A self-gravitating Bose mixture of 6 + 3 particles with masses 1 and 2

In the 3D continuum (ħ = 1), 6 bosons A of mass 1 and 3 bosons B of mass 2 attract through −g/r, with g = 1 for AA, 4 for BB and 2 for AB. Bound the lowest energy E at zero total momentum.

Final and intermediate bounds are rounded outwards (lower ones down, upper ones up). Gaps come from the printed bounds.

1. Sharing the kinetic energy. Give like pairs k = (pᵢ − pⱼ)/2, and unlike ones, with i in A, k = xpᵢ − ypⱼ, where x + y = 1. Each k is conjugate to its pair's separation, so if the kinetic energy is Σ ak², H is a sum of hydrogen atoms, each at least −g²/(4a). Let S and S′ be each species' sum of p², and ±Q its total momentum. Then Σ k² is (6S − Q²)/4 over AA, (3S′ − Q²)/4 over BB, and 3x²S + 6y²S′ + 2xyQ² over AB. Matching the kinetic energy fixes the three a. The best x below comes from a scan.
x = 1/2: (7/27)(6S − Q²)/4 + (1/27)(3S′ − Q²)/4 + (4/27)(3S/4 + 3S′/2 + Q²/2) = S/2 + S′/4,
so E ≥ −(15·1²/(7/27) + 3·4²/(1/27) + 18·2²/(4/27))/4 = −12879/28 ≥ −460.0.
x = 2/3: (1/6)(6S − Q²)/4 + (1/6)(3S′ − Q²)/4 + (3/16)(4S/3 + 2S′/3 + 4Q²/9) = S/2 + S′/4,
so E ≥ −(15·1²/(1/6) + 3·4²/(1/6) + 18·2²/(3/16))/4 = −190.5.
x = 0.74: (1231/11907)(6S − Q²)/4 + (2617/11907)(3S′ − Q²)/4 + (2500/11907)(1.6428S + 0.4056S′ + 0.3848Q²) = S/2 + S′/4,
so E ≥ −(15·1²/(1231/11907) + 3·4²/(2617/11907) + 18·2²/(2500/11907))/4 ≥ −176.7.

2. Local energy. For ψ > 0, E is at least the least Hψ/ψ (Barta). Take a product of e^(−cr) over pairs, with c = μg and μ the reduced mass. Every 1/r cancels, each pair leaves −c²/(2μ), and each angle leaves −w cos θ, with w the product of the corner's two c over its mass. Maximize each triangle's three angles together. With unit vectors eᵢ along the opposite sides, taken round the triangle, Σ wᵢ cos θᵢ = w₁w₂w₃(Σ 1/wᵢ² − |Σ eᵢ/wᵢ|²)/2. Drop the square, unless one 1/w outweighs the other two: then the maximum is on a line, the two larger w less the smallest. Here c = 1/2 for AA, 4 for BB and 4/3 for AB, and the pairs leave −15·(1/4) − 3·8 − 18·(4/3) = −207/4.
20 triangles AAA: w = 1/4, 1/4, 1/4 give at most 3·(1/4)/2 = 0.375
45 triangles AAB: w = 2/3, 2/3, 8/9 give at most ((8/9)·(2/3)/(2/3) + (8/9)·(2/3)/(2/3) + (2/3)·(2/3)/(8/9))/2 ≤ 1.139
18 triangles ABB: w = 16/9, 8/3, 8/3 give at most ((8/3)·(8/3)/(16/9) + (8/3)·(16/9)/(8/3) + (8/3)·(16/9)/(8/3))/2 ≤ 3.778
One triangle BBB: w = 8, 8, 8 give at most 3·8/2 = 12
So E ≥ −207/4 − 20·0.375 − 45·1.139 − 18·3.778 − 12 ≥ −190.6.

3. Product states. Any state bounds E from above, by −V²/(4T) after the best dilation, where V is its attraction and T its kinetic energy less the centre of mass's. N particles of mass m add N(1/m − 1/12)⟨p²⟩/2 to T. Clouds from e^(−ar) and e^(−br) have ⟨1/r₁₂⟩ = ab(a² + 3ab + b²)/(a + b)³, which is 5a/8 at a = b. For e^(−ar²/2) and e^(−br²/2) it's 2√(ab/(π(a + b))). T is 11/4 of an A's ⟨p²⟩ plus 5/8 of a B's.
With A in e^(−6r) and B in e^(−11r), T = (11/4)·36 + (5/8)·121 = 1397/8 and V = 15·5·6/8 + 12·5·11/8 + 36·6·11·(6² + 3·6·11 + 11²)/17³ ≥ 310.43. So E ≤ −310.43²/(4·(1397/8)) ≤ −137.9.
With A in e^(−r²/2) and B in e^(−3r²/2), T = 1.5·(11/4 + (5/8)·3) = 111/16 and V = (2/√π)(15·√(1/2) + 12·√(3/2) + 36·√(3/4)) ≥ 63.731. So E ≤ −63.731²/(4·(111/16)) ≤ −146.3.

Result: −176.7 ≤ E ≤ −146.3. Relative to the trial state's total binding, 146.3, the gaps are 214% (shared kinetic energy at x = 1/2), 30.2% (shared kinetic energy at x = 2/3), 20.8% (shared kinetic energy at x = 0.74) and 30.3% (local energy). Alone, each species' energy is at least −N²(N − 1)mg²/16 (Hall–Post), or −45/4 − 36 in all, so mixing gains at least 99.0.

Second case. 6 bosons A of mass 1 and 3 bosons B of mass 2 attract through −g/r, with g = 1 for AA, 1 for BB and 1 for AB.

1. Sharing the kinetic energy.
x = 1/2: (7/27)(6S − Q²)/4 + (1/27)(3S′ − Q²)/4 + (4/27)(3S/4 + 3S′/2 + Q²/2) = S/2 + S′/4,
so E ≥ −(15·1²/(7/27) + 3·1²/(1/27) + 18·1²/(4/27))/4 = −3645/56 ≥ −65.09.
x = 2/3: (1/6)(6S − Q²)/4 + (1/6)(3S′ − Q²)/4 + (3/16)(4S/3 + 2S′/3 + 4Q²/9) = S/2 + S′/4,
so E ≥ −(15·1²/(1/6) + 3·1²/(1/6) + 18·1²/(3/16))/4 = −51.
x = 5/8: (71/363)(6S − Q²)/4 + (49/363)(3S′ − Q²)/4 + (64/363)(75S/64 + 27S′/32 + 15Q²/32) = S/2 + S′/4,
so E ≥ −(15·1²/(71/363) + 3·1²/(49/363) + 18·1²/(64/363))/4 ≥ −50.26.

2. Local energy. Here c = 1/2 for AA, 1 for BB and 2/3 for AB, and the pairs leave −15·(1/4) − 3·(1/2) − 18·(1/3) = −45/4.
20 triangles AAA: w = 1/4, 1/4, 1/4 give at most 3·(1/4)/2 = 0.375
45 triangles AAB: w = 1/3, 1/3, 2/9 give at most ((1/3)·(1/3)/(2/9) + (1/3)·(2/9)/(1/3) + (1/3)·(2/9)/(1/3))/2 ≤ 0.4723
18 triangles ABB: w = 4/9, 1/3, 1/3 give at most ((4/9)·(1/3)/(1/3) + (4/9)·(1/3)/(1/3) + (1/3)·(1/3)/(4/9))/2 ≤ 0.5695
One triangle BBB: w = 1/2, 1/2, 1/2 give at most 3·(1/2)/2 = 0.75
So E ≥ −45/4 − 20·0.375 − 45·0.4723 − 18·0.5695 − 0.75 ≥ −51.01.

3. Product states. T is 11/4 of an A's ⟨p²⟩ plus 5/8 of a B's.
With A in e^(−5r) and B in e^(−7r), T = (11/4)·25 + (5/8)·49 = 795/8 and V = 15·5·5/8 + 3·5·7/8 + 18·5·7·(5² + 3·5·7 + 7²)/12³ ≥ 125.26. So E ≤ −125.26²/(4·(795/8)) ≤ −39.47.
With A in e^(−2r²) and B in e^(−7r²/2), T = 1.5·((11/4)·4 + (5/8)·7) = 369/16 and V = (2/√π)(15·√2 + 3·√(7/2) + 18·√(28/11)) ≥ 62.674. So E ≤ −62.674²/(4·(369/16)) ≤ −42.58.

Result: −50.26 ≤ E ≤ −42.58. Relative to the trial state's total binding, 42.58, the gaps are 52.9% (shared kinetic energy at x = 1/2), 19.8% (shared kinetic energy at x = 2/3), 18.0% (shared kinetic energy at x = 5/8) and 19.8% (local energy). Alone, each species' energy is at least −N²(N − 1)mg²/16 (Hall–Post), or −45/4 − 9/4 in all, so mixing gains at least 29.08.

Third case. 6 bosons A of mass 1 and 3 bosons B of mass 2 attract through −g/r, with g = 3 for AA, 2 for BB and 1 for AB.

1. Sharing the kinetic energy.
x = 1/2: (7/27)(6S − Q²)/4 + (1/27)(3S′ − Q²)/4 + (4/27)(3S/4 + 3S′/2 + Q²/2) = S/2 + S′/4,
so E ≥ −(15·3²/(7/27) + 3·2²/(1/27) + 18·1²/(4/27))/4 = −13527/56 ≥ −241.6.
x = 2/3: (1/6)(6S − Q²)/4 + (1/6)(3S′ − Q²)/4 + (3/16)(4S/3 + 2S′/3 + 4Q²/9) = S/2 + S′/4,
so E ≥ −(15·3²/(1/6) + 3·2²/(1/6) + 18·1²/(3/16))/4 = −244.5.
x = 0.57: (13951/61347)(6S − Q²)/4 + (5657/61347)(3S′ − Q²)/4 + (10000/61347)(0.9747S + 1.1094S′ + 0.4902Q²) = S/2 + S′/4,
so E ≥ −(15·3²/(13951/61347) + 3·2²/(5657/61347) + 18·1²/(10000/61347))/4 ≥ −208.6.

2. Local energy. Here c = 3/2 for AA, 2 for BB and 2/3 for AB, and the pairs leave −15·(9/4) − 3·2 − 18·(1/3) = −183/4.
20 triangles AAA: w = 9/4, 9/4, 9/4 give at most 3·(9/4)/2 = 3.375
45 triangles AAB: w = 1, 1, 2/9 give at most 1 + 1 − 2/9 ≤ 1.778
18 triangles ABB: w = 4/9, 2/3, 2/3 give at most ((2/3)·(2/3)/(4/9) + (2/3)·(4/9)/(2/3) + (2/3)·(4/9)/(2/3))/2 ≤ 0.9445
One triangle BBB: w = 2, 2, 2 give at most 3·2/2 = 3
So E ≥ −183/4 − 20·3.375 − 45·1.778 − 18·0.9445 − 3 ≥ −213.3.

3. Product states. T is 11/4 of an A's ⟨p²⟩ plus 5/8 of a B's.
With A in e^(−7r) and B in e^(−8r), T = (11/4)·49 + (5/8)·64 = 699/4 and V = 45·5·7/8 + 6·5·8/8 + 18·7·8·(7² + 3·7·8 + 8²)/15³ ≥ 310.80. So E ≤ −310.80²/(4·(699/4)) ≤ −138.1.
With A in e^(−5r²/2) and B in e^(−3r²), T = 1.5·((11/4)·5 + (5/8)·6) = 105/4 and V = (2/√π)(45·√(5/2) + 6·√3 + 18·√(30/11)) ≥ 125.55. So E ≤ −125.55²/(4·(105/4)) ≤ −150.1.

Result: −208.6 ≤ E ≤ −150.1. Relative to the trial state's total binding, 150.1, the gaps are 61.0% (shared kinetic energy at x = 1/2), 62.9% (shared kinetic energy at x = 2/3), 39.0% (shared kinetic energy at x = 0.57) and 42.1% (local energy). Alone, each species' energy is at least −N²(N − 1)mg²/16 (Hall–Post), or −405/4 − 9 in all, so mixing gains at least 39.8.